Choosing operators to bound an electron attachment energy: 5 electrons in 6 orbitals of the radical B1=C[CH]1 with its C2–C3 bond stretched to 1.60 Å

The radical C₂H₂B (SMILES B1=C[CH]1, with its heavy atoms numbered from the left), with its C2–C3 bond stretched from 1.36 to 1.60 Å. Bond lengths in Å: B–C2, B–C3 1.47. We keep 5 electrons in 6 localized ROHF/6-31G* orbitals of the doublet, and freeze the other 14. Filled in the mean field: 1 = σ(C2–C3), 2 = π(B–C2–C3). Half filled: 3 = sp(B). Empty: 4 = π*(C2–C3), 5 = σ*(C2–C3), 6 = p(B) − p(C2) − p(C3).

Let a_p and b_p remove an up and a down electron from orbital p, and E_pq = a_p†a_q + b_p†b_q. Then H = Σ h_pq E_pq + ½ Σ (pq|rs) (E_pq E_rs − δ_qr E_ps) is defined by these rounded integrals, with h_pq = h_qp and (pq|rs) = (qp|rs) = (rs|pq). Any others are set to zero. That can drop small repulsion integrals, apart from their mean field, which we add to h. With that and the rounding, this H is only a model of the active space. Energies are in millihartree.
h11 = −2530, h22 = −1928, h33 = −1491, h44 = −1720, h55 = −1654, h66 = −1478, h13 = 10, h26 = 74
(11|11) = 653, (11|22) = 443, (11|33) = 284, (11|44) = 467, (11|55) = 594, (11|66) = 362, (22|22) = 401, (22|33) = 294, (22|44) = 412, (22|55) = 428, (22|66) = 362, (33|33) = 508, (33|44) = 261, (33|55) = 272, (33|66) = 403, (44|44) = 473, (44|55) = 481, (44|66) = 339, (55|55) = 595, (55|66) = 350, (66|66) = 433
(12|12) = 40, (13|13) = 14, (14|14) = 18, (15|15) = 145, (16|16) = 11, (23|23) = 8, (24|24) = 116, (25|25) = 18, (26|26) = 66, (34|34) = 3, (35|35) = 7, (36|36) = 47, (45|45) = 31, (46|46) = 51, (56|56) = 8
(11|13) = 23, (11|26) = −64, (22|13) = 3, (22|26) = −24, (33|13) = −38, (33|26) = 68, (44|13) = 15, (44|26) = −70, (55|13) = 25, (55|26) = −74, (66|13) = −20, (66|26) = 49
(12|16) = −16, (12|36) = 4, (12|45) = 31, (13|26) = −21, (14|25) = 18, (14|56) = −11, (15|24) = 100, (15|35) = 19, (15|46) = −66, (16|23) = −2, (16|36) = −3, (16|45) = −16, (23|36) = 16, (24|35) = 15, (24|46) = −73, (25|56) = −11, (35|46) = −12, (36|45) = 2

Let E₁ be the lowest energy of this finite-basis H for 5 electrons with total spin 1/2 (sector 1), and E₂ that for 6 electrons with total spin 1 (sector 2), in the same orbitals. To bound E₂ − E₁ we need both energies from both sides. ⟨H⟩ is linear in the moments γ_pq = ⟨E_pq⟩ and Γ(pq|rs) = ⟨E_pq E_rs⟩ − δ_qr γ_ps, the spin-free one- and two-electron reduced density matrices (RDMs). As H is real, we can take the state to be real, with γ_pq = γ_qp and Γ(pq|rs) = Γ(rs|pq) = Γ(qp|sr). Minimizing ⟨H⟩ over all values of the moments that meet a chosen set of necessary conditions is a semidefinite program, and gives a lower bound (the variational 2-RDM method, or bootstrap).

Our operators are the excitations E_pq, the triplet excitations M_pq = √6 b_p†a_q, the singlet pairs S_pq = b_q a_p + b_p a_q, the triplet pairs T_pq = √6 a_q a_p, the hole pairs S† and T†, and c_p = √2 a_p and c†. The square roots only clear fractions. Averaging a state over all directions of its spin leaves γ and Γ unchanged, so we always do so, for trial states too. Then γ and Γ determine the averages of our operators' products. Normal ordering gives
⟨E_pq†E_rs⟩ = δ_pr γ_qs + Γ(qp|rs)
⟨M_pq†M_rs⟩ = 3δ_pr γ_qs − Γ(qp|rs) − 2Γ(qs|rp)
⟨S_pq†S_rs⟩ = Γ(pr|qs) + Γ(ps|qr)
For holes, add 2δ_pq w_rs + 2δ_rs w_pq − δ_ps w_rq − δ_rq w_ps to each Γ(pq|rs), where w = δ − γ.

The N-representability conditions that we impose are:
- Sum rules, two for the number of electrons and one for the total spin: in sector 1, Σ γ_pp = 5, Σ_r Γ(pq|rr) = 4γ_pq and Σ Γ(pq|qp) = −4, and in sector 2, Σ γ_pp = 6, Σ_r Γ(pq|rr) = 5γ_pq and Σ Γ(pq|qp) = −10.
- Box bounds: 0 ≤ γ_pp ≤ 2, 0 ≤ Γ(pp|qq) ≤ 4, and any other γ is within ±1 and Γ within ±2.
- ⟨A†A⟩ ≥ 0 for each single operator A above.
- The square O†O has ⟨O†O⟩ ≥ 0 for every real combination O of the operators in a chosen basis, so that their moment matrix ⟨A†B⟩ is positive semidefinite. It has a block for each type of operator, and the constant 1 counts as type E. Complete blocks give the P (S, T), Q (S†, T†) and G (E, M) conditions.

This H is small enough to diagonalize, so we do that first. To make a trial state for each sector, we take the main kets of its exact lowest state, and optimize and round their amplitudes. Each trial state, which we don't normalize, gives an upper bound. In its kets, pq creates the singlet pair a_p†b_q† + a_q†b_p†, pp creates a_p†b_p†, and a lone p creates a_p†.
ψ₁ = 100|11 22 3⟩ − 17|11 44 3⟩ − 8|22 55 3⟩ − 6|11 66 3⟩ + 4|11 36 2⟩ − 4|15 24 3⟩ + 3|12 45 3⟩ + 2|44 55 3⟩ − |11 24 5⟩ − |15 46 3⟩ − |26 33 1⟩
Its energy is U₁ ≈ −6584.334, and its correlation energy, counted from its first ket, is 57. The orbitals hold 1.97, 1.92, 1.00, 0.07, 0.03 and 0.01 electrons.

ψ₂ = 50|11 22 3 4⟩ + 9|11 46 2 3⟩ − 6|11 66 3 4⟩ + 4|11 23 4 6⟩ − 4|22 55 3 4⟩ − 2|15 44 2 3⟩ + |15 22 3 6⟩ + |22 56 1 3⟩ − |26 33 1 4⟩ − |46 55 2 3⟩
Its energy is U₂ ≈ −6423.189, and its correlation energy, counted from its first ket, is 58. The orbitals hold 1.98, 1.90, 1.00, 1.00, 0.02 and 0.10 electrons. We also solve each sector with complete blocks beforehand, and use those bounds and the exact energies to decide when to stop.

Each sector's gap is its U minus its lower bound, a gain is a rise of that bound, and the window on E₂ − E₁ is the sum of the two gaps. We use one basis for both sectors. We start with the operators that come nearest to annihilating ψ₁:
Block E: all but the constant, E11, E22, E31, E32, E33, E41, E42, E43, E51, E52, E53, E61, E62 and E63
Block M: all but M31, M32, M33, M41, M42, M43, M51, M52, M53, M61, M62 and M63
Block S: all but S11, S12, S13, S22 and S23
Block S†: all but S34†, S35†, S36†, S44†, S45†, S46†, S55†, S56† and S66†
Block T: all but T12, T13, T14 and T23
Block T†: all but T34†, T35†, T36†, T45†, T46† and T56†
Block c: c4, c5, c6
Block c†: c1†, c2†
The bounds are then −8065 and −8118.

At each step we look for single operators or groups of up to three that would rule out either sector's minimizer, and shortlist them by cheap estimates that use the trial states. We try each candidate by solving both sectors again, and keep the one that narrows the window most per operator. Those that we show or work through are picked afterwards: the winner, the best for each sector alone, and a sample that favours the better ones. We give each with the lowest eigenvalue that its block would have at each sector's minimizer. It can gain only where that is negative. Choices are made before rounding, and ties or very near ties are broken arbitrarily. Gains, losses and computed bounds follow from the rounded gaps, so a very small gain or loss shows as zero. Moments, matrix entries, weights and other diagnostics are each rounded from unrounded values, so they can disagree in the last digits, or show as zero when small. Numbers are computed in floating point unless they are called proved. Proved bounds are rounded outwards, and their differences come from the printed numbers. By the minimizer we mean the optimal moments, taken near their analytic centre if they aren't unique.

The dual solution is a certificate: it writes ⟨H⟩ as the bound plus nonnegative terms, such as weighted squares. A term's slack is its value in ψ, so the slacks add up to the gap and show where the bound, or ψ, falls short. In a tight certificate, an operator's square can therefore have a large weight only if the operator nearly annihilates ψ. A certificate's split into squares isn't unique, so squares that we quote in different places can come from different splits.

Step 1. The gaps are 1481 and 1695. We try 23 candidates, and show 8.
Sector 2. Slack in each block or other part of the certificate, leaving out any that rounds to zero: box bounds 1631, E 30, M 12, S 15, S† 4, T 3.
The minimizer in sector 2 has Γ(24|35) = −2 (0.00 in ψ₂; coefficient 30 in ⟨H⟩, counting every term with this moment), Γ(15|24) = −2 (−0.07 in ψ₂; coefficient 200 in ⟨H⟩), γ22 = 1.68, γ55 = 0.06, Γ(15|51) = 0.00, Γ(15|53) = 0.01, Γ(24|42) = −0.93 and Γ(35|53) = −0.05. For O = E42 + 0.8 E15 + 0.8 E35,
⟨O†O⟩ = [γ22 + Γ(24|42)] + 0.64[γ55 + Γ(15|51)] + 0.64[γ55 + Γ(35|53)] + 1.6Γ(15|24) + 1.6Γ(24|35) + 1.28Γ(15|53) = 0.75 + 0.04 + 0.01 − 3.20 − 3.20 + 0.01 = −5.59, against 0.83 in ψ₂.
add | eigenvalue in sector 1 | in sector 2 | gain in sector 1 | in sector 2
E42 | −2.7 | −3.1 | 596 | 602
E51 | −2.6 | −2.6 | 580 | 591
M42 | −6.7 | −7.6 | 275 | 280
M62 | −6.9 | −6.9 | 142 | 153
M63 | −5.9 | −6.9 | 35 | 143
S22 | −5.5 | −5.7 | 329 | 324
S44† | −4.0 | −5.6 | 215 | 256
S44†, S55†, S66† | −8.1 | −8.9 | 680 | 766
We keep E42, which moves an electron from π(B–C2–C3) to π*(C2–C3).

Step 2. The gaps are 885 and 1093. We try 19 candidates, and show 6.
Sector 1. Slack by part: box bounds 802, E 59, M 8, S 8, S† 5, T 3.
Sector 1. Terms with most slack, taking at most one from each block: 145(2 + Γ(15|15)) has 267; 66(2 + Γ(26|26)) has 125.
Sector 2. The off-diagonal moments that lower the minimizer's energy most, relative to ψ₂, are Γ(26|33) = −2 (0.21 in ψ₂; coefficient 136 in ⟨H⟩), Γ(15|15) = −2 (−0.16 in ψ₂; coefficient 145 in ⟨H⟩), γ26 = −0.62 (0.21 in ψ₂; coefficient 148 in ⟨H⟩) and Γ(26|26) = −2 (−0.22 in ψ₂; coefficient 66 in ⟨H⟩).
The minimizer in sector 2 has Γ(15|35) = −2 (0.00 in ψ₂; coefficient 38 in ⟨H⟩), γ11 = 1.74, γ55 = 0.26, Γ(15|51) = 0.00 and Γ(35|53) = −0.26. For O = E35 + 0.7 E51,
⟨O†O⟩ = [γ55 + Γ(35|53)] + 0.49[γ11 + Γ(15|51)] + 1.4Γ(15|35) = 0.00 + 0.85 − 2.80 = −1.95, against 1.0 in ψ₂.
add | eigenvalue 1 | eigenvalue 2 | gain 1 | gain 2
E31 | −1.6 | −1.6 | 81 | 81
E51 | −2.0 | −2.1 | 346 | 338
M33 | −4.5 | −4.8 | 72 | 88
M51 | −7.2 | −7.0 | 338 | 333
M61 | −8.2 | −8.5 | 63 | 70
S55† | −5.5 | −5.6 | 311 | 337
We keep E51, which moves an electron from σ(C2–C3) to σ*(C2–C3). The new certificate in sector 1 has E51 in the square of E15 + 0.53 E24 + 0.39 E51 + 0.39 E42 + …, with weight 186, and its cross terms with E51 supply all of the coefficient 145 of Γ(15|15) in ⟨H⟩.

Step 3. The gaps are 539 and 755. We try 20 candidates, and show 7.
The minimizer in sector 2 has Γ(13|26) = 2 (0.04 in ψ₂; coefficient −42 in ⟨H⟩), γ22 = 1.53, γ33 = 1.08, Γ(13|31) = −1.07 and Γ(26|62) = −0.25. For O = E13 − 0.7 E62,
⟨O†O⟩ = [γ33 + Γ(13|31)] + 0.49[γ22 + Γ(26|62)] − 1.4Γ(13|26) = 0.01 + 0.63 − 2.80 = −2.16, against 0.88 in ψ₂.
add | eigenvalue 1 | eigenvalue 2 | gain 1 | gain 2
E31 | −1.5 | −1.5 | 79 | 82
E62 | −2.1 | −2.3 | 210 | 244
M32 | −6.0 | −6.2 | 89 | 113
M33 | −4.3 | −4.7 | 72 | 93
M61 | −8.0 | −8.4 | 53 | 61
M62 | −6.6 | −7.4 | 128 | 139
S23 | −2.7 | −3.6 | 85 | 126
We keep E62.

Step 4. The gaps are 329 and 511. We try 19 candidates, and show 9.
Sector 1. Slack by part: box bounds 251, E 61, M 7, S 4, S† 4, T 2.
Sector 1. Terms with most slack: 36(2 + Γ(14|25)) has 73; 32(2 + Γ(23|36)) has 63.
The minimizer in sector 2 has Γ(16|36) = 2 (0.00 in ψ₂; coefficient −6 in ⟨H⟩), γ33 = 1.10, γ66 = 0.65, Γ(11|66) = 1.16, Γ(16|61) = −0.58, Γ(33|66) = 0.00 and Γ(36|63) = 0.00. For O = M16 + 0.8 M63,
⟨O†O⟩ = [3γ66 − 2Γ(11|66) − Γ(16|61)] + 0.64[3γ33 − 2Γ(33|66) − Γ(36|63)] − 4.8Γ(16|36) = 0.21 + 2.11 − 9.60 = −7.28, against 1.8 in ψ₂.
add | eigenvalue 1 | eigenvalue 2 | gain 1 | gain 2
E32, E61, E63 | −4.0 | −4.5 | 97 | 113
E33 | −0.58 | −2.1 | 15 | 167
E41 | −2.1 | −2.3 | 95 | 93
E52 | −2.1 | −2.2 | 90 | 91
E63 | −2.4 | −2.3 | 59 | 67
M51 | −2.3 | −2.0 | 55 | 44
M61 | −6.5 | −6.7 | 40 | 38
M63 | −5.3 | −6.9 | 56 | 148
S11 | −4.2 | −4.1 | 60 | 62
We keep M63. The new certificate in sector 2 has M63 in the square of M23 − 0.63 M63 + 0.33 M36 − 0.06 M16 + …, with weight 25, and its cross terms with M63 supply all of the coefficient 32 of Γ(23|36) in ⟨H⟩.

Step 5. The gaps are 273.0 and 363. We try 20 candidates, and show 9.
Sector 1. Off the diagonal, the energy is lowered most by Γ(14|25) = −2 (0.02 in ψ₁; coefficient 36 in ⟨H⟩), Γ(15|15) = −0.51 (−0.16 in ψ₁; coefficient 145 in ⟨H⟩), Γ(11|26) = 0.31 (−0.07 in ψ₁; coefficient −128 in ⟨H⟩) and Γ(11|13) = −0.98 (0.00 in ψ₁; coefficient 46 in ⟨H⟩).
The minimizer in sector 2 has Γ(14|25) = −2 (0.04 in ψ₂; coefficient 36 in ⟨H⟩), γ11 = 1.81, γ55 = 0.19, Γ(14|41) = −0.64 and Γ(25|52) = −0.17. For O = E25 + 0.8 E41,
⟨O†O⟩ = [γ55 + Γ(25|52)] + 0.64[γ11 + Γ(14|41)] + 1.6Γ(14|25) = 0.02 + 0.75 − 3.20 = −2.43, against 0.69 in ψ₂.
add | eigenvalue 1 | eigenvalue 2 | gain 1 | gain 2
E41 | −2.1 | −2.3 | 95.2 | 96
E41, E52 | −3.3 | −3.4 | 135.2 | 133
M52 | −4.4 | −4.8 | 66.9 | 59
S12 | −2.5 | −2.5 | 75.3 | 73
S44† | −2.9 | −3.6 | 36.6 | 62
S44†, S66† | −4.4 | −5.0 | 59.8 | 93
S45† | −1.5 | −1.7 | 61.8 | 70
S66† | −2.6 | −3.2 | 21.4 | 31
T12, T23 | −1.1 | −2.0 | 44.9 | 38
We keep E41, which moves an electron from σ(C2–C3) to π*(C2–C3). The new certificate in sector 2 has E41 in the square of E25 + 0.5 E14 + 0.42 E41 − 0.18 E56 + …, with weight 43, and its cross terms with E41 supply all of the coefficient 36 of Γ(14|25) in ⟨H⟩.

Step 6. The gaps are 177.8 and 267.3. We try 17 candidates, and show 8.
Sector 1. Terms with most slack: 18(2 + Γ(25|25)) has 36; the square of E15 + 0.62 E24 + 0.37 E42 − 0.37 E46 + … with weight 205 has 25; the square of M23 − 0.48 M63 − 0.08 M36 − 0.06 M16 + … with weight 33 has 23.
Sector 1. Off the diagonal, the energy is lowered most by Γ(11|26) = 0.44 (−0.07 in ψ₁; coefficient −128 in ⟨H⟩), Γ(15|15) = −0.51 (−0.16 in ψ₁; coefficient 145 in ⟨H⟩) and Γ(11|13) = −0.99 (0.00 in ψ₁; coefficient 46 in ⟨H⟩).
Sector 2. Terms with most slack: the square of E15 + 0.8 E24 + 0.68 E42 + 0.39 E51 + … with weight 104 has 55; the square of M23 − 0.62 M63 + 0.28 M36 − 0.08 M16 + … with weight 26 has 42; 18(2 + Γ(25|25)) has 36.
Sector 2. Off the diagonal, the energy is lowered most by Γ(26|33) = −1.57 (0.21 in ψ₂; coefficient 136 in ⟨H⟩), Γ(24|24) = −0.95 (0.00 in ψ₂; coefficient 116 in ⟨H⟩), γ26 = −0.32 (0.21 in ψ₂; coefficient 148 in ⟨H⟩) and Γ(15|15) = −0.55 (−0.16 in ψ₂; coefficient 145 in ⟨H⟩).
The minimizer in sector 2 has Γ(25|25) = −2 (0.00 in ψ₂; coefficient 18 in ⟨H⟩), Γ(22|22) = 1.01 and Γ(55|55) = 0.00. For O = S55 + 0.8 S22,
⟨O†O⟩ = 2Γ(55|55) + 1.28Γ(22|22) + 3.2Γ(25|25) = 0.00 + 1.29 − 6.40 = −5.11, against 2.4 in ψ₂.
add | eigenvalue 1 | eigenvalue 2 | gain 1 | gain 2
E33 | −0.60 | −1.6 | 3.5 | 50.6
E61 | −2.1 | −2.3 | 27.8 | 31.3
M32 | −3.3 | −1.5 | 20.8 | 8.7
M62 | −2.8 | −3.2 | 10.3 | 9.0
S22 | −3.1 | −3.5 | 54.9 | 44.4
S44† | −0.19 | −1.2 | 0.9 | 25.0
S55† | −2.5 | −2.7 | 40.4 | 44.8
S66† | −2.7 | −3.3 | 21.9 | 32.2
We keep S22, which takes a singlet pair from π(B–C2–C3). To see why S44 and S22 go together, note that S44|11 44 3⟩ = S22|11 22 3⟩. These kets have amplitudes −17 and 100 in ψ₁, so they cancel in S44 + 0.17 S22. Its square averages to 0.0002 in ψ₁, against 0.11 for S44 alone. The new certificate in sector 1 has S22 in the square of S44 − 0.71 S26 + 0.61 S66 + 0.4 S22 + 0.38 S55 + …, with weight 30, and its cross terms with S22 supply all of the coefficient 18 of Γ(25|25) in ⟨H⟩.

Step 7. The gaps are 122.9 and 222.9. We try 20 candidates, and show 11.
Sector 1. Off the diagonal, the energy is lowered most by Γ(11|26) = 0.45 (−0.07 in ψ₁; coefficient −128 in ⟨H⟩), Γ(15|15) = −0.52 (−0.16 in ψ₁; coefficient 145 in ⟨H⟩), Γ(11|13) = −1.01 (0.00 in ψ₁; coefficient 46 in ⟨H⟩) and Γ(23|36) = −1.38 (−0.04 in ψ₁; coefficient 32 in ⟨H⟩).
The minimizer in sector 1 has Γ(16|16) = −2 (0.00 in ψ₁; coefficient 11 in ⟨H⟩), γ11 = 1.89, γ66 = 0.08 and Γ(16|61) = −0.07. For O = E16 + 0.6 E61,
⟨O†O⟩ = [γ66 + Γ(16|61)] + 0.36[γ11 + Γ(16|61)] + 1.2Γ(16|16) = 0.01 + 0.66 − 2.40 = −1.73, against 0.71 in ψ₁.
add | eigenvalue 1 | eigenvalue 2 | gain 1 | gain 2
E33 | −0.59 | −2.0 | 3.0 | 65.0
E61 | −2.0 | −2.3 | 27.6 | 36.4
E63 | −0.89 | −1.5 | 11.4 | 10.9
M31 | −4.1 | −3.1 | 10.1 | 8.1
M33, M62 | −4.7 | −3.7 | 27.6 | 15.9
M61 | −4.6 | −4.8 | 26.7 | 29.9
M62 | −2.6 | −3.2 | 9.5 | 11.0
S11 | −2.7 | −2.6 | 27.1 | 28.3
S12 | −1.8 | −1.6 | 17.3 | 12.1
S46† | 0 | −0.42 | 0.0 | 18.1
T12 | −0.52 | −0.86 | 6.6 | 7.4
We keep E33, which counts the electrons in sp(B).

Step 8. The gaps are 119.9 and 157.9. We try 15 candidates, and show 5.
The minimizer in sector 1 has Γ(16|23) = 2 (−0.01 in ψ₁; coefficient −4 in ⟨H⟩), γ22 = 1.79, γ33 = 0.99, Γ(11|33) = 1.93, Γ(13|26) = 0.39, Γ(13|31) = −0.90, Γ(22|66) = 0.06 and Γ(26|62) = 0.03. For O = M13 + 0.6 M62,
⟨O†O⟩ = [3γ33 − 2Γ(11|33) − Γ(13|31)] + 0.36[3γ22 − 2Γ(22|66) − Γ(26|62)] − 1.2[Γ(13|26) + 2Γ(16|23)] = 0.01 + 1.88 − 5.27 = −3.38, against 2.1 in ψ₁.
add | eigenvalue 1 | eigenvalue 2 | gain 1 | gain 2
E32 | −1.9 | −2.3 | 28.8 | 31.9
M31 | −3.2 | −3.3 | 8.5 | 8.1
M62 | −2.6 | −2.9 | 9.8 | 8.6
S36† | −2.4 | −2.8 | 33.9 | 49.7
S66† | −2.6 | −3.0 | 21.1 | 27.2
We keep S36†.

Step 9. The gaps are 86.0 and 108.2. We try 16 candidates, and show 7.
The minimizer in sector 1 has Γ(15|15) = −0.39 (−0.16 in ψ₁; coefficient 145 in ⟨H⟩) and Γ(14|25) = −0.42 (0.02 in ψ₁; coefficient 36 in ⟨H⟩). For A = M15, B = M24 and C = M51,
⟨A†A⟩ = 3γ55 − 2Γ(11|55) − Γ(15|51) = 0.03
⟨A†B⟩ = −2Γ(12|45) − Γ(15|42) = 0.00, ⟨B†B⟩ = 3γ44 − 2Γ(22|44) − Γ(24|42) = 0.21
⟨A†C⟩ = −3Γ(15|15) = 1.18, ⟨B†C⟩ = −2Γ(14|25) − Γ(15|24) = 1.12, ⟨C†C⟩ = 3γ11 − 2Γ(11|55) − Γ(15|51) = 5.59
So O = A + 0.6B − 0.3C has ⟨O†O⟩ = −0.50, against 0.34 in ψ₁.
add | eigenvalue 1 | eigenvalue 2 | gain 1 | gain 2
E22 | −0.19 | −0.39 | 13.4 | 19.5
M42 | −0.33 | −0.12 | 6.1 | 0.5
M51 | −0.41 | −0.24 | 7.5 | 1.9
M61 | −3.8 | −4.1 | 22.1 | 21.8
S11 | −2.6 | −2.6 | 25.7 | 25.9
S55† | −0.20 | −0.31 | 6.1 | 11.2
S66† | −2.5 | −2.9 | 21.7 | 24.4
We keep S11, which takes a singlet pair from σ(C2–C3).

Step 10. The gaps are 60.3 and 82.3. We try 21 candidates, and show 7.
The minimizer in sector 2 has γ44 = 0.63 (1.00 in ψ₂) and Γ(14|25) = −0.42 (0.04 in ψ₂; coefficient 36 in ⟨H⟩). For A = E14, B = E56 and C = E52,
⟨A†A⟩ = γ44 + Γ(14|41) = 0.07
⟨A†B⟩ = Γ(14|65) = 0.13, ⟨B†B⟩ = γ66 + Γ(56|65) = 0.32
⟨A†C⟩ = Γ(14|25) = −0.42, ⟨B†C⟩ = γ26 + Γ(25|56) = 0.08, ⟨C†C⟩ = γ22 + Γ(25|52) = 1.79
So O = A − 0.4B + 0.2C has ⟨O†O⟩ = −0.092, against 0.068 in ψ₂.
add | eigenvalue 1 | eigenvalue 2 | gain 1 | gain 2
1 | −0.12 | −0.19 | 18.2 | 25.7
E11 | −0.18 | −0.42 | 17.0 | 26.1
E22 | −0.22 | −0.42 | 14.2 | 21.2
E52 | −0.075 | −0.082 | 3.6 | 2.5
E63 | −0.026 | −0.027 | 0.3 | 0.9
S12 | −0.26 | −0.23 | 13.0 | 7.2
S44†, S55†, S66† | −0.19 | −0.32 | 6.6 | 14.1
We keep the constant.

Step 11. The gaps are 42.1 and 56.6. We try 24 candidates, and show 8.
Sector 2. Terms with most slack: the square of E15 + 0.53 E24 + 0.38 E35 − 0.33 E46 + … with weight 234 has 11; the square of S55 + 0.93 S66 + 0.83 S44 + 0.5 S26 + … with weight 19 has 4.5.
Sector 2. Off the diagonal, the energy is lowered most by Γ(15|24) = −0.20 (−0.07 in ψ₂; coefficient 200 in ⟨H⟩), Γ(24|24) = −0.16 (0.00 in ψ₂; coefficient 116 in ⟨H⟩), Γ(15|15) = −0.25 (−0.16 in ψ₂; coefficient 145 in ⟨H⟩) and γ26 = 0.13 (0.21 in ψ₂; coefficient 148 in ⟨H⟩).
The minimizer in sector 1 has Γ(15|35) = −0.26 (0.00 in ψ₁; coefficient 38 in ⟨H⟩), Γ(15|42) = 0.092 (0.05 in ψ₁; coefficient 200 in ⟨H⟩), γ33 = 1.00, γ44 = 0.11, γ55 = 0.050, Γ(15|51) = 0.026, Γ(24|35) = 0.05, Γ(24|42) = 0.01 and Γ(35|53) = −0.01. For O = E15 − 0.6 E24 + 0.3 E53,
⟨O†O⟩ = [γ55 + Γ(15|51)] + 0.36[γ44 + Γ(24|42)] + 0.09[γ33 + Γ(35|53)] − 1.2Γ(15|42) + 0.6Γ(15|35) − 0.36Γ(24|35) = 0.076 + 0.043 + 0.089 − 0.110 − 0.156 − 0.018 = −0.076, against 0.10 in ψ₁.
add | eigenvalue 1 | eigenvalue 2 | gain 1 | gain 2
E11 | −0.010 | −0.018 | 1.8 | 5.5
E22 | −0.020 | −0.057 | 1.8 | 5.5
E31 | −0.12 | −0.076 | 4.2 | 2.4
E53 | −0.063 | −0.062 | 3.2 | 3.4
M33 | −0.15 | −0.00061 | 3.1 | 0.0
M42, M53 | −0.36 | −0.25 | 6.2 | 2.1
S12 | −0.20 | −0.10 | 10.8 | 3.8
S13 | −0.25 | −0.23 | 2.6 | 2.7
We keep S12, which takes a singlet pair from σ(C2–C3) and π(B–C2–C3). Note that S45|12 45 3⟩ = −2 S12|11 22 3⟩ and S45|15 24 3⟩ = S12|11 22 3⟩. In ψ₁, |12 45 3⟩, |15 24 3⟩ and |11 22 3⟩ have amplitudes 3, −4 and 100, so they cancel in S45 + 0.1 S12. Its square averages to 0.00058 in ψ₁, against 0.020 for S45 alone. The new certificate in sector 1 has S12 in the square of S45 + 0.15 S12 − 0.03 S36 + …, with weight 115, and its cross terms with S12 supply 34 of the coefficient 36 of Γ(14|25) in ⟨H⟩.

Step 12. The gaps are 31.3 and 52.8. We try 22 candidates, and show 8.
The minimizer in sector 1 has Γ(16|23) = −0.37 (−0.01 in ψ₁; coefficient −4 in ⟨H⟩), Γ(23|36) = −0.32 (−0.04 in ψ₁; coefficient 32 in ⟨H⟩), γ22 = 1.88, γ26 = −0.05, γ66 = 0.02, Γ(16|61) = −0.02, Γ(16|63) = 0.00, Γ(23|32) = −0.92 and Γ(36|63) = −0.01. For O = E16 + E36 + 0.6 E32,
⟨O†O⟩ = [γ66 + Γ(16|61)] + [γ66 + Γ(36|63)] + 0.36[γ22 + Γ(23|32)] + 2Γ(16|63) + 1.2Γ(16|23) + 1.2[γ26 + Γ(23|36)] = 0.00 + 0.01 + 0.35 + 0.00 − 0.44 − 0.44 = −0.52, against 0.25 in ψ₁.
add | eigenvalue 1 | eigenvalue 2 | gain 1 | gain 2
E11 | −0.010 | −0.015 | 2.2 | 5.1
E31 | −0.10 | −0.082 | 4.3 | 2.6
E32 | −0.23 | −0.12 | 6.8 | 2.3
E53 | −0.071 | −0.060 | 2.8 | 3.1
E63 | −0.050 | −0.10 | 1.2 | 3.9
M32 | −0.054 | −0.043 | 1.1 | 0.3
M61 | −0.019 | −0.053 | 0.2 | 0.5
T36† | −0.13 | −0.060 | 1.2 | 0.2
We keep E32, which moves an electron from π(B–C2–C3) to sp(B).

Step 13. The gaps are 24.45 and 50.5. We try 23 candidates, and show 6.
The minimizer in sector 1 has Γ(11|66) = 0.06 (0.02 in ψ₁) and γ33 = 0.987 (1.000 in ψ₁). For A = E33, B = E11, C = E55 and D = E66,
⟨A†A⟩ = γ33 + Γ(33|33) = 0.987
⟨A†B⟩ = Γ(11|33) = 1.952, ⟨B†B⟩ = γ11 + Γ(11|11) = 3.877
⟨A†C⟩ = Γ(33|55) = 0.024, ⟨B†C⟩ = Γ(11|55) = 0.017, ⟨C†C⟩ = γ55 + Γ(55|55) = 0.063
⟨A†D⟩ = Γ(33|66) = 0.006, ⟨B†D⟩ = Γ(11|66) = 0.059, ⟨C†D⟩ = Γ(55|66) = 0.023, ⟨D†D⟩ = γ66 + Γ(66|66) = 0.061
So O = A − 0.5B − 0.4C + 0.4D has ⟨O†O⟩ = −0.014, against 0.0042 in ψ₁.
add | eigenvalue 1 | eigenvalue 2 | gain 1 | gain 2
E11 | −0.020 | −0.017 | 2.79 | 5.2
E52 | −0.00027 | −0.016 | 0.01 | 0.7
E53 | −0.082 | −0.062 | 3.93 | 2.9
M53 | −0.20 | −0.11 | 0.86 | 0.3
M61 | −0.0089 | −0.041 | 0.09 | 0.2
S46† | 0 | −0.024 | 0.00 | 0.1
We keep E11, which counts the electrons in σ(C2–C3). The sum E11 + E55 counts the electrons in σ(C2–C3) and σ*(C2–C3) together, and that number fluctuates much less than its parts: its variance is 0.00072 in ψ₂, against 0.031 for E11 alone. The new certificate in sector 2 has E11 in the square of E11 + 0.79 E55 − 0.21 E26 − 0.08 E62 − 2.46 + …, with weight 170, and its cross terms with E11 supply −97 of the coefficient −128 of Γ(11|26) in ⟨H⟩.

Step 14. The gaps are 21.66 and 45.3. We try 21 candidates, and show 8.
Sector 1. Terms with most slack: the square of E15 + 0.48 E35 + 0.45 E24 − 0.24 E64 + … with weight 207 has 4.4; the square of S66 + 0.98 S44 + 0.83 S55 + 0.32 S22 + … with weight 33 has 1.8; the square of M55 + 0.49 M13 + 0.44 M44 + 0.4 M11 + … with weight 61 has 1.5.
The minimizer in sector 2 has Γ(15|35) = −0.27 (0.00 in ψ₂; coefficient 38 in ⟨H⟩), Γ(11|33) = 2.12, Γ(13|31) = −1.06 and Γ(55|55) = 0.02. For O = S55 + 0.4 S13,
⟨O†O⟩ = 2Γ(55|55) + 0.16[Γ(11|33) + Γ(13|31)] + 1.6Γ(15|35) = 0.04 + 0.17 − 0.43 = −0.22, against 0.18 in ψ₂.
add | eigenvalue 1 | eigenvalue 2 | gain 1 | gain 2
E31 | −0.026 | −0.018 | 0.98 | 0.8
E53 | −0.088 | −0.070 | 3.80 | 2.2
E63 | −0.014 | −0.083 | 0.41 | 3.8
M32 | −0.039 | −0.015 | 0.85 | 0.1
M61 | −0.0093 | −0.039 | 0.08 | 0.2
M62 | −0.029 | −0.00054 | 0.33 | 0.0
S13 | −0.34 | −0.26 | 3.78 | 2.7
T12 | −0.025 | −0.000016 | 0.63 | 0.0
We keep S13, which takes a singlet pair from σ(C2–C3) and sp(B). The new certificate in sector 1 has S13 in the square of S55 − 0.27 S66 − 0.16 S26 + 0.04 S13 + …, with weight 112, and its cross terms with S13 supply 16 of the coefficient 38 of Γ(15|35) in ⟨H⟩.

Step 15. The gaps are 17.88 and 42.6. We try 25 candidates, and show 8.
The minimizer in sector 2 has γ44 = 0.892 (1.00 in ψ₂), Γ(14|25) = −0.180 (0.04 in ψ₂; coefficient 36 in ⟨H⟩), γ22 = 1.85, Γ(14|41) = −0.887 and Γ(25|52) = −0.01. For O = E14 + 0.1 E52,
⟨O†O⟩ = [γ44 + Γ(14|41)] + 0.01[γ22 + Γ(25|52)] + 0.2Γ(14|25) = 0.0050 + 0.0184 − 0.0360 = −0.0126, against 0.035 in ψ₂.
add | eigenvalue 1 | eigenvalue 2 | gain 1 | gain 2
E52 | −0.00070 | −0.021 | 0.00 | 1.1
E61 | −0.0026 | −0.015 | 0.04 | 0.3
E63 | −0.011 | −0.077 | 0.29 | 3.9
M42 | −0.012 | −0.067 | 0.07 | 0.8
S23 | −0.040 | −0.030 | 1.97 | 1.2
S46† | 0 | −0.029 | 0.00 | 0.4
S66† | −0.0043 | −0.084 | 0.02 | 1.2
T35†, T46† | 0.013 | −0.0013 | 0.00 | 0.0
We keep E63. Note that E23|11 23 4 6⟩ = −2 E63|11 22 3 4⟩. These kets have amplitudes 4 and 50 in ψ₂, so they cancel in E23 + 0.16 E63. Its square averages to 0.018 in ψ₂, against 0.037 for E23 alone. The new certificate in sector 2 has E63 in the square of E23 + 0.35 E45 + 0.26 E63 + 0.22 E21 + …, with weight 50, and its cross terms with E63 supply 26 of the coefficient 32 of Γ(23|36) in ⟨H⟩.

Step 16. The gaps are 17.59 and 38.7. We try 22 candidates, and show 7.
The minimizer in sector 2 has Γ(13|62) = −0.04 (0.00 in ψ₂; coefficient −42 in ⟨H⟩) and Γ(13|26) = 0.22 (0.04 in ψ₂; coefficient −42 in ⟨H⟩). For A = E13, B = E26 and C = E31,
⟨A†A⟩ = γ33 + Γ(13|31) = 0.029
⟨A†B⟩ = Γ(13|62) = −0.044, ⟨B†B⟩ = γ66 + Γ(26|62) = 0.095
⟨A†C⟩ = Γ(13|13) = 0.000, ⟨B†C⟩ = Γ(13|26) = 0.223, ⟨C†C⟩ = γ11 + Γ(13|31) = 0.93
So O = A + 0.9B − 0.2C has ⟨O†O⟩ = −0.016, against 0.10 in ψ₂.
add | eigenvalue 1 | eigenvalue 2 | gain 1 | gain 2
E31 | −0.034 | −0.040 | 1.75 | 1.8
M42 | −0.0087 | −0.052 | 0.04 | 0.6
M51 | −0.015 | −0.060 | 0.19 | 1.5
S23 | −0.036 | −0.018 | 1.83 | 0.6
S45† | −0.016 | −0.074 | 0.32 | 2.4
S55† | −0.033 | −0.051 | 0.42 | 1.2
S66† | −0.0041 | −0.081 | 0.02 | 0.6
We keep E31, which moves an electron from σ(C2–C3) to sp(B).

Step 17. The gaps are 15.84 and 36.9. We try 23 candidates, and show 7.
The minimizer in sector 2 has Γ(26|33) = 0.079 (0.21 in ψ₂; coefficient 136 in ⟨H⟩), Γ(23|36) = −0.254 (−0.13 in ψ₂; coefficient 32 in ⟨H⟩), Γ(33|66) = 0.081 (0.101 in ψ₂), Γ(22|33) = 2.07, Γ(23|32) = −1.00 and Γ(36|63) = −0.079. For O = S36 + 0.2 S23,
⟨O†O⟩ = [Γ(33|66) + Γ(36|63)] + 0.04[Γ(22|33) + Γ(23|32)] + 0.4[Γ(23|36) + Γ(26|33)] = 0.002 + 0.043 − 0.070 = −0.025, against 0.091 in ψ₂.
add | eigenvalue 1 | eigenvalue 2 | gain 1 | gain 2
M42 | −0.0079 | −0.046 | 0.11 | 0.6
M42, M51 | −0.041 | −0.13 | 0.98 | 3.9
M51 | −0.014 | −0.058 | 0.21 | 1.6
S23 | −0.047 | −0.028 | 2.36 | 0.9
S44† | −0.023 | −0.13 | 0.09 | 0.5
S44†, S55†, S66† | −0.080 | −0.24 | 1.39 | 4.0
S44†, S66† | −0.056 | −0.23 | 0.61 | 2.2
We keep S23, which takes a singlet pair from π(B–C2–C3) and sp(B). Note that S36|11 36 2⟩ = −2 S23|11 22 3⟩. These kets have amplitudes 4 and 100 in ψ₁, so they cancel in S36 + 0.08 S23. Its square averages to 0.0037 in ψ₁, against 0.010 for S36 alone. The new certificate in sector 1 has S23 in the square of S36 + 0.14 S23 − 0.04 S12 + …, with weight 95, and its cross terms with S23 supply 26 of the coefficient 32 of Γ(23|36) in ⟨H⟩.

Step 18. The gaps are 13.48 and 36.0. We try 23 candidates, and show 6.
The minimizer in sector 2 has Γ(14|25) = −0.17 (0.04 in ψ₂; coefficient 36 in ⟨H⟩) and Γ(11|55) = 0.030 (0.005 in ψ₂). For A = M15, B = M42 and C = M51,
⟨A†A⟩ = 3γ55 − 2Γ(11|55) − Γ(15|51) = 0.05
⟨A†B⟩ = −2Γ(14|25) − Γ(15|24) = 0.48, ⟨B†B⟩ = 3γ22 − 2Γ(22|44) − Γ(24|42) = 3.08
⟨A†C⟩ = −3Γ(15|15) = 0.69, ⟨B†C⟩ = −2Γ(12|45) − Γ(15|42) = 0.11, ⟨C†C⟩ = 3γ11 − 2Γ(11|55) − Γ(15|51) = 5.82
So O = A − 0.1B − 0.1C has ⟨O†O⟩ = −0.093, against 0.034 in ψ₂.
add | eigenvalue 1 | eigenvalue 2 | gain 1 | gain 2
E53 | −0.011 | −0.0017 | 0.71 | 0.3
M42, M51 | −0.042 | −0.14 | 0.82 | 4.1
M61 | −0.0078 | −0.0075 | 0.05 | 0.0
M62 | −0.020 | −0.022 | 0.31 | 0.1
S45† | −0.016 | −0.073 | 0.14 | 2.0
S56† | 0 | −0.010 | 0.00 | 0.1
We keep M42 and M51. Note that M15|22 55 3 4⟩ = −M51|11 22 3 4⟩. These kets have amplitudes −4 and 50 in ψ₂, so they cancel in M15 − 0.08 M51. Its square averages to 0.0024 in ψ₂, against 0.040 for M15 alone. The new certificate in sector 2 has M51 in the square of M15 − 0.1 M51 − 0.09 M42 + 0.08 M64 + …, with weight 61, and its cross terms with M51 supply 37 of the coefficient 145 of Γ(15|15) in ⟨H⟩.

Step 19. The gaps are 12.66 and 31.9. We try 24 candidates, and show 9.
Sector 2. Slack by part: E 18.1, M 2.7, S 10.7, S† 0.4.
The minimizer in sector 2 has Γ(24|24) = −0.14 (0.00 in ψ₂; coefficient 116 in ⟨H⟩), Γ(22|22) = 1.76 (1.82 in ψ₂), Γ(26|26) = −0.34 (−0.22 in ψ₂; coefficient 66 in ⟨H⟩), γ22 = 1.871, γ44 = 0.92, γ66 = 0.15, Γ(44|44) = 0.02, Γ(46|46) = 0.03 and Γ(66|66) = 0.09. For O = S22† + 0.5 S44† + 0.2 S66†,
⟨O†O⟩ = [4 − 4γ22 + 2Γ(22|22)] + 0.25[4 − 4γ44 + 2Γ(44|44)] + 0.04[4 − 4γ66 + 2Γ(66|66)] + 2Γ(24|24) + 0.8Γ(26|26) + 0.4Γ(46|46) = 0.04 + 0.09 + 0.14 − 0.28 − 0.27 + 0.01 = −0.27, against 0.027 in ψ₂.
add | eigenvalue 1 | eigenvalue 2 | gain 1 | gain 2
E43 | −0.018 | −0.024 | 0.38 | 0.1
E53 | −0.017 | −0.0031 | 1.11 | 0.6
M32 | −0.015 | 0 | 0.13 | 0.0
M33, M62 | −0.035 | −0.083 | 0.84 | 0.5
S44†, S55† | −0.061 | −0.17 | 0.75 | 1.2
S44†, S66† | −0.059 | −0.26 | 0.58 | 2.6
S45† | −0.0086 | −0.036 | 0.04 | 0.9
S66† | −0.0056 | −0.11 | 0.03 | 0.7
T35† | 0.0034 | −0.0038 | 0.00 | 0.0
We keep E53, which moves an electron from sp(B) to σ*(C2–C3). The new certificate in sector 1 has E53 in the square of E15 + 0.73 E24 + 0.24 E42 + 0.04 E53 + …, with weight 223, and its cross terms with E53 supply 14 of the coefficient 30 of Γ(24|35) in ⟨H⟩.

Step 20. The gaps are 11.55 and 31.3. We try 23 candidates, and show 8.
The minimizer in sector 2 has Γ(24|24) = −0.146 (0.00 in ψ₂; coefficient 116 in ⟨H⟩), Γ(22|22) = 1.76 (1.82 in ψ₂), γ22 = 1.870, γ44 = 0.92 and Γ(44|44) = 0.02. For O = S22† + 0.6 S44†,
⟨O†O⟩ = [4 − 4γ22 + 2Γ(22|22)] + 0.36[4 − 4γ44 + 2Γ(44|44)] + 2.4Γ(24|24) = 0.040 + 0.130 − 0.350 = −0.180, against 0.055 in ψ₂.
add | eigenvalue 1 | eigenvalue 2 | gain 1 | gain 2
M32 | −0.015 | 0 | 0.10 | 0.0
M33 | −0.0042 | −0.0027 | 0.07 | 0.1
M52 | 0 | −0.0065 | 0.00 | 0.0
S44† | −0.038 | −0.15 | 0.22 | 0.9
S44†, S55†, S66† | −0.090 | −0.28 | 1.53 | 3.6
S44†, S66† | −0.063 | −0.26 | 0.70 | 2.7
T12 | −0.012 | 0.0034 | 0.32 | 0.0
T35† | 0.0039 | −0.0042 | 0.00 | 0.0
We keep S44†, S55† and S66†. The new certificate in sector 2 has S55† in the square of S22† + 0.8 S11† + 0.42 S44† + 0.13 S55† + …, with weight 14, and its cross terms with S55† supply 7.5 of the coefficient 18 of Γ(25|25) in ⟨H⟩.

Step 21. The gaps are 10.02 and 27.65. We try 21 candidates, and show 7.
The minimizer in sector 2 has Γ(22|44) = 1.67 (1.90 in ψ₂). For A = S24† and B = S46†,
⟨A†A⟩ = 2 − γ22 − γ44 + Γ(22|44) + Γ(24|42) = 0.008
⟨A†B⟩ = −γ26 + Γ(24|46) + Γ(26|44) = 0.22, ⟨B†B⟩ = 2 − γ44 − γ66 + Γ(44|66) + Γ(46|64) = 1.07
So O = A − 0.2B has ⟨O†O⟩ = −0.037, against 0.012 in ψ₂.
add | eigenvalue 1 | eigenvalue 2 | gain 1 | gain 2
E43, E52 | −0.0029 | −0.017 | 0.09 | 0.39
M31 | −0.0012 | −0.0023 | 0.07 | 0.11
M33, M62 | −0.033 | −0.024 | 0.84 | 0.15
M41 | −0.0065 | −0.011 | 0.02 | 0.01
S45† | −0.011 | −0.040 | 0.09 | 0.68
S46† | 0 | −0.037 | 0.00 | 1.93
T12 | −0.012 | 0.0006 | 0.27 | 0.00
We keep S46†.

With 24 operators added, the gaps are 10.02 and 25.72. We stop here, because little is left to gain in this way. Complete blocks would leave 8.57 and 24.29. This is what each of the earlier choices is now worth:
operators | loss in sector 1 if removed | in sector 2
E42 | 61.9 | 70.6
E51 | 22.5 | 18.0
E62 | 4.46 | 10.4
M63 | 0.00 | 0.00
E41 | 0.02 | 0.08
S22 | 6.92 | 3.14
E33 | 6.98 | 12.4
S36† | 0.02 | 0.18
S11 | 0.62 | 0.69
1 | 0.46 | 3.39
S12 | 1.09 | 0.61
E32 | 0.31 | 0.33
E11 | 2.37 | 7.0
S13 | 0.23 | 0.08
E63 | 0.13 | 1.52
E31 | 3.09 | 1.95
S23 | 2.14 | 0.49
M42, M51 | 1.36 | 5.1
E53 | 1.39 | 1.08
S44†, S55†, S66† | 1.53 | 5.3

The sum-of-squares certificate for the conditions that we chose, rounded to rational numbers and verified in exact arithmetic, proves E₁ ≥ −6594.36. These are some of its main squares:
weight | operator | slack
397 | E15 + 0.28 E24 + 0.16 E42 − 0.13 E64 + … | 0.9
102 | E24 − 0.19 E46 + 0.17 E42 + 0.11 E51 + … | 0.5
78 | E11 + 0.93 E55 − 0.28 E33 − 1.72 + … | 0.3
54 | M15 + 0.29 M24 + 0.2 M46 + 0.13 M64 + … | 0.2
Since E15 puts an electron into the nearly full σ(C2–C3), it nearly annihilates ψ₁, and its square averages to only 0.036 there.

The sum-of-squares certificate for the conditions that we chose, rounded to rational numbers and verified in exact arithmetic, proves E₂ ≥ −6448.92. These are some of its main squares:
weight | operator | slack
378 | E15 + 0.23 E24 + 0.2 E42 − 0.17 E46 + … | 3.1
189 | E55 + 0.97 E11 − 0.27 E26 − 1.92 + … | 1.1
45 | S46 − 0.4 S24 − 0.24 S15 + … | 0.4
40 | E24 − 0.83 E46 + 0.34 E42 + 0.27 E35 + … | 0.9

With the trial states, we have proved −6594.36 ≤ E₁ ≤ −6584.33 and −6448.92 ≤ E₂ ≤ −6423.18, and so 135.41 ≤ E₂ − E₁ ≤ 171.18. In particular, sector 1 is the lower. This holds for this rounded H, and is not a bound for the real molecule. Our earlier diagonalization gave E₂ − E₁ ≈ 159.23.